Model of an ion on its second red and first blue sidebands: which of two sectors lies lower

A doublet (σz = ±1, σ₊ = σ₋† = |↑⟩⟨↓|) couples to an untruncated oscillator a. In units of a's quantum,
H = a†a + 0.5σz + 0.1(a²σ₊ + a†²σ₋) + 0.4(a†σ₊ + aσ₋).
E₁ is the lowest energy among the states that H connects to |0,↓⟩ (no quanta), and E₂ the same for |0,↑⟩. Enclose E₂ − E₁.

Bounds are rounded outwards (lower ones down, upper ones up), and pivots are rounded down. Gaps come from the printed numbers.

First sector. a²σ₊ annihilates |0,↓⟩, and a†σ₊ and a†²σ₋ alternately generate |0,↓⟩, |1,↑⟩, |3,↓⟩, |4,↑⟩, |6,↓⟩, …. In this chain d(n) = ⟨n|H|n⟩ and β(n) = ⟨n−1|H|n⟩², counting sites from 0.
|3j,↓⟩: d(2j) = 3j − 0.5, β(2j) = 0.01(3j)(3j−1).
|3j+1,↑⟩: d(2j+1) = (3j+1) + 0.5 = 3j + 1.5, β(2j+1) = 0.16(3j+1).
Thus d = −0.5, 1.5, 2.5, 4.5, 5.5, 7.5, 8.5, 10.5, … and β = 0, 0.16, 0.06, 0.64, 0.3, 1.12, 0.72, 1.6, ….

Second sector. aσ₋ annihilates |0,↑⟩, and a†²σ₋ and a†σ₊ alternately generate |0,↑⟩, |2,↓⟩, |3,↑⟩, |5,↓⟩, |6,↑⟩, ….
|3j,↑⟩: d(2j) = 3j + 0.5, β(2j) = 0.16(3j).
|3j+2,↓⟩: d(2j+1) = (3j+2) − 0.5 = 3j + 1.5, β(2j+1) = 0.01(3j+2)(3j+1).
Thus d = 0.5, 1.5, 3.5, 4.5, 6.5, 7.5, 9.5, 10.5, … and β = 0, 0.02, 0.48, 0.2, 0.96, 0.56, 1.44, 1.1, ….

In the first sector, ψ = (10, −2) has Σψ² = 104 and Σdψ² = −50 + 6 = −44, and the links subtract 2(20√0.16) ≥ 16, so ⟨H⟩ ≤ (−44 − 16)/104 ≤ −0.576. For any weight q > 0, a link can lower the energy by at most qψ(n)² + (β/q)ψ(n−1)², by a completed square. So H ≥ diag R, with R(n) = d(n) − q(n) − β(n+1)/q(n+1) and q(0) = 0. In the second sector, q(2j) = 0.625(3j) and q(2j+1) = 0.625(3j+2) give
R(2j) = 3j + 0.5 − 0.625(3j) − 0.016(3j+1) = 1.077j + 0.484,
R(2j+1) = 3j + 1.5 − 0.625(3j+2) − 0.256 = 1.125j − 0.006.
Beyond site 3, R(n) ≥ R(5) = 2.244 ≥ x = 0.475, so there the pivots of H − x, eliminated inwards by p(n) = d(n) − x − β(n+1)/p(n+1), are at least q(n). From q(4) = 3.75, rounding down:
p(3): 4.025 − 0.96/3.75 → 3.769
p(2): 3.025 − 0.2/3.769 → 2.971
p(1): 1.025 − 0.48/2.971 → 0.863
p(0): 0.025 − 0.02/0.863 → 0.001
All are positive, so E₂ ≥ 0.475 > −0.576 ≥ E₁.

Conversely, for E₂, ψ = (20, −3, 1) has Σψ² = 410 and Σdψ² = 200 + 13.5 + 3.5 = 217, and the links subtract 2(60√0.02 + 3√0.48) ≥ 21.12, so ⟨H⟩ ≤ (217 − 21.12)/410 ≤ 0.478. For E₁, q(2j) = 0.8(3j) and q(2j+1) = 0.8(3j+1) give
R(2j) = 3j − 0.5 − 0.8(3j) − 0.2 = 0.6j − 0.7,
R(2j+1) = 3j + 1.5 − 0.8(3j+1) − 0.0125(3j+2) = 0.5625j + 0.675.
Beyond site 3, R(n) ≥ R(4) = 0.5 ≥ x = −0.579, and from q(4) = 4.8:
p(3): 5.079 − 0.3/4.8 → 5.016
p(2): 3.079 − 0.64/5.016 → 2.951
p(1): 2.079 − 0.06/2.951 → 2.058
p(0): 0.079 − 0.16/2.058 → 0.001
Hence 1.051 ≤ E₂ − E₁ ≤ 0.478 + 0.579 = 1.057.

With more digits, and the two gaps' sum relative to the splitting of about 1.05:
last site kept | E₁ | E₂ | both gaps/splitting | decided | time
1 | [−0.57794, −0.57703] | [0.4740, 0.4804] | 0.0070 | yes | 6 ms
2 | [−0.577786, −0.577736] | [0.476771, 0.476862] | 1.3e-4 | yes | 7 ms
3 | [−0.57776696, −0.57776656] | [0.4767874, 0.4767923] | 5.0e-6 | yes | 7 ms
So 1.0545539 ≤ E₂ − E₁ ≤ 1.0545593 from the last row, against 1 without the coupling. The last row's upper states have ⟨a†a⟩ ≈ 0.0372 and ⟨σz⟩ ≈ −0.927, against ⟨a†a⟩ ≈ 0.0567 and ⟨σz⟩ ≈ 0.948 (uncertified).

With the couplings scaled by λ:
λ | E₂ − E₁
0.25 | [1.00, 1.01]
0.5 | [1.01, 1.02]
0.75 | [1.03, 1.04]
1 | [1.05, 1.06]
1.25 | [1.07, 1.08]
1.5 | [1.10, 1.11]
2 | [1.13, 1.14]